Stability against breakup of charges (−3, −1, +2, +2) of masses (5, 2, 1, 1)

Four point charges move in continuous three-dimensional space, with H = Σ pᵢ²/2mᵢ + Σᵢ<ⱼ qᵢqⱼ/rᵢⱼ and ħ = 1. Particles 1 to 4 have charges −3, −1, +2, +2 and masses 5, 2, 1, 1. E is the bottom of the spectrum, at zero total momentum, with identical particles symmetric in space. Labels such as 13 name groups of particles. Is there a bound state, and by how much?

All bounds are rounded outwards (lower ones down, upper ones up). Percentages come from the printed numbers and, except the first trial function's, are rounded down.

By the HVZ theorem the continuum starts at the lowest breakup into two fragments. A trial energy proves binding only against lower bounds on those. A fragment with no attraction counts as 0, and a pair with attraction −g/r and ν = 1/mᵢ + 1/mⱼ has −g²/(2ν). Triples are bounded below by a verified local energy (Barta) or by their pairs. Upper bounds come from Gaussians or from their own breakups. Rounded outwards:
13, 14: g = 6, ν = 1.2, energy −15
23, 24: g = 2, ν = 1.5, energy [−1.3334, −1.3333]
123, 124: [−15.0205, −15.0000], not shown to be below its pair 13
134: [−19.4548, −19.4020], at least 29% below its pair 13
234: [−1.3355, −1.3333], not shown to be below its pair 23

The breakups, up to symmetry, are:
fragments | their charges | energy
134 + 2 | +1, −1 | [−19.4548, −19.4020]
13 + 24 | −1, +1 | [−16.3334, −16.3333]
123 + 4 | −2, +2 | [−15.0205, −15.0000]
234 + 1 | +3, −3 | [−1.3355, −1.3333]
12 + 34 | −4, +4 | 0
The lowest is 134 + 2. If the lowest breakup has oppositely charged fragments, their 1/r tail binds them. Here every breakup is of that type. So the system is bound whatever a trial function gives.

A first trial function is exp(−Σ aᵢⱼrᵢⱼ²), with a₁₃ = a₁₄ = 4.1, a₂₃ = a₂₄ = 0.11 and the rest zero. Its kinetic energy is (3/2)Σaν ≈ (3/2)(2 × 4.1 × 1.2 + 2 × 0.11 × 1.5) ≈ 15.26. Each ⟨1/r⟩ is √(8/(πΩ)), where Ω is the pair's resistance in a network of conductances aᵢⱼ: Ω₁₂ = 4.667, Ω₁₃ = Ω₁₄ = 0.2407, Ω₂₃ = Ω₂₄ = 4.664, Ω₃₄ = 0.4751. The potential energy is 3 × 0.7387 − 12 × 3.253 − 4 × 0.7389 + 4 × 2.315 ≈ −30.52. The total, about −15.26, is 22% short of −19.4548.

Sums of such Gaussians, symmetrized and with every aᵢⱼ locally optimized as a random search adds terms, under a growing cap on their widths, give in ball arithmetic the upper bounds U. Margins are relative, and rounded down.
Gaussians | U | margin below −19.4548 | below −19.4020 (no proof) | seconds
1 | −17.43 | −10.5% | −10.2% | 0.02
3 | −19.54 | 0.437% | 0.711% | 0.06
8 | −19.88 | 2.18% | 2.46% | 0.2
20 | −19.9920 | 2.76% | 3.04% | 0.7
60 | −20.0139 | 2.87% | 3.15% | 1.9
200 | −20.0154 | 2.88% | 3.16% | 9.8

U first passes −19.4548 with three Gaussians. The system is bound, by at least 0.560. A separate splitting of H into triples gives E ≥ −20.579, so the binding energy is at most 1.18.

In the last trial state (⟨1/r⟩ is rounded so as to raise the energy, and ⟨r⟩ is uncertified):
pairs | qᵢqⱼ | ⟨1/r⟩ | ⟨r⟩ | ⟨r⟩ of the pair alone
12 | +3 | 1.0363 | 1.28 | –
13, 14 | −6 | 3.9532 | 0.409 | 0.300
23, 24 | −2 | 1.0719 | 1.30 | 1.13
34 | +4 | 2.1466 | 0.620 | –